Testing the textbook uncertainty estimate for a three-term power-law potential in three dimensions

(a) A particle in three dimensions has H = −∇² + V with V = 2r² − r/4 − 6/r (ħ²/2m = 1). E₀ is its lowest energy with angular momentum ℓ = 2. The kinetic energy here is at least 9⟨1/r⟩². Let C be the minimum over s > 0 of F = 9/s² + V(s). Prove or refute the claim E₀ ≥ C.
(b) E₀ is its lowest energy with angular momentum ℓ = 3. The kinetic energy here is at least 16⟨1/r⟩². Let C be the minimum over s > 0 of F = 16/s² + V(s). The rest is as in (a).

Bounds, including those on C, are rounded outwards (lower ones down, upper ones up). Gaps and percentages come from the rounded numbers as printed.

(a) Writing ψ = r²Yf(r), with Y a spherical harmonic, makes f a radial function in 7 dimensions, with ∇²f = f″ + 6f′/r and weight r⁶.

Jensen's inequality would settle it if V were convex in 1/r, but −r/4 is concave in it. Here F = 2s² − s/4 − 6/s + 9/s², and
  s²(F − 15/4) = 2s⁴ − s³/4 − 15s²/4 − 6s + 9 = 2(s² − s/16 − 8/5)² + (256/97)(s − 97/80)² + 187s²/62080 ≥ 0
while F(4/3) = 32/9 − 1/3 − 9/2 + 81/16 = 545/144 < 3.785. So C is at most that, and at least 15/4 = 3.75.

For real W(r), integrating ‖f′ + Wf‖² by parts gives H = A†A + U, with A = d/dr + W and U = V + div W − W², where div W = W′ + 6W/r (it is enough to treat f that vanish near r = 0). As A†A ≥ 0, E₀ ≥ inf U, and a number lies under U if the difference can be written with no negative term. With W = br + a, U = (2 − b²)r² − (2ab + 1/4)r + 7b − a² + (6a − 6)/r, and inf U is largest near a = 1.00 and b = 1.07. For W = 11r/10 + 1,
  div W = 77/10 + 6/r and W² = 121r²/100 + 11r/5 + 1
  U = 79r²/100 − 49r/20 + 67/10
  U − 24/5 = 79r²/100 − 49r/20 + 19/10 = (79/100)(r − 245/158)² + 3/6320 ≥ 0
so E₀ ≥ 24/5 = 4.8. That exceeds C, so the claim is true here.

Upper bound. The mean energy of any trial state is at least E₀. The state f = e^(−a²r²/2) has ⟨rⁿ⁺²⟩/⟨rⁿ⟩ = (n + 7)/(2a²) and ⟨r⟩ = 16/(5√π·a), and kinetic energy 7a²/2. So ⟨H⟩ = 7a²/2 + 7/a² − 4/(5√π·a) − 32a/(5√π), which has a minimum near a = 1.33, and a = 4/3 gives E₀ ≤ 56/9 + 63/16 − 3/(5√π) − 128/(15√π) < 5.007.

So 4.800 ≤ E₀ ≤ 5.007, a gap of 3.3% of the kinetic energy (6.24). Numerically (uncertified) E₀ ≈ 4.9603. On the same scale the lower bound misses it by 2.6%, and the upper by 0.75%. C ≈ 3.7624 lies below the numerical E₀ by 19% of that scale.

(b) Writing ψ = r³Yf(r), with Y a spherical harmonic, makes f a radial function in 9 dimensions, with ∇²f = f″ + 8f′/r and weight r⁸.

Jensen's inequality would settle it if V were convex in 1/r, but −r/4 is concave in it. Here F = 2s² − s/4 − 6/s + 16/s², and
  s²(F − 36/5) = 2s⁴ − s³/4 − 36s²/5 − 6s + 16 = 2(s² − s/16 − 7/3)² + (6241/2944)(s − 368/237)² + 31s²/5520 ≥ 0
while F(3/2) = 9/2 − 3/8 − 4 + 64/9 = 521/72 < 7.237. So C is at most that, and at least 36/5 = 7.2.

For real W(r), integrating ‖f′ + Wf‖² by parts gives H = A†A + U, with A = d/dr + W and U = V + div W − W², where div W = W′ + 8W/r (it is enough to treat f that vanish near r = 0). With W = br + a, U = (2 − b²)r² − (2ab + 1/4)r + 9b − a² + (8a − 6)/r, and inf U is largest near a = 0.750 and b = 1.18. For W = 6r/5 + 3/4,
  div W = 54/5 + 6/r and W² = 36r²/25 + 9r/5 + 9/16
  U = 14r²/25 − 41r/20 + 819/80
  U − 167/20 = 14r²/25 − 41r/20 + 151/80 = (14/25)(r − 205/112)² + 51/4480 ≥ 0
so E₀ ≥ 167/20 = 8.35. That exceeds C, so the claim is true here.

Upper bound. The state f = e^(−a²r²/2) has ⟨rⁿ⁺²⟩/⟨rⁿ⟩ = (n + 9)/(2a²) and ⟨r⟩ = 128/(35√π·a), and kinetic energy 9a²/2. So ⟨H⟩ = 9a²/2 + 9/a² − 32/(35√π·a) − 192a/(35√π), which has a minimum near a = 1.27, and a = 5/4 gives E₀ ≤ 225/32 + 144/25 − 128/(175√π) − 48/(7√π) < 8.510.

So 8.350 ≤ E₀ ≤ 8.510, a gap of 2.2% of the kinetic energy (7.33). Numerically (uncertified) E₀ ≈ 8.4822. On the same scale the lower bound misses it by 1.8%, and the upper by 0.38%. C ≈ 7.2056 lies below the numerical E₀ by 17% of that scale.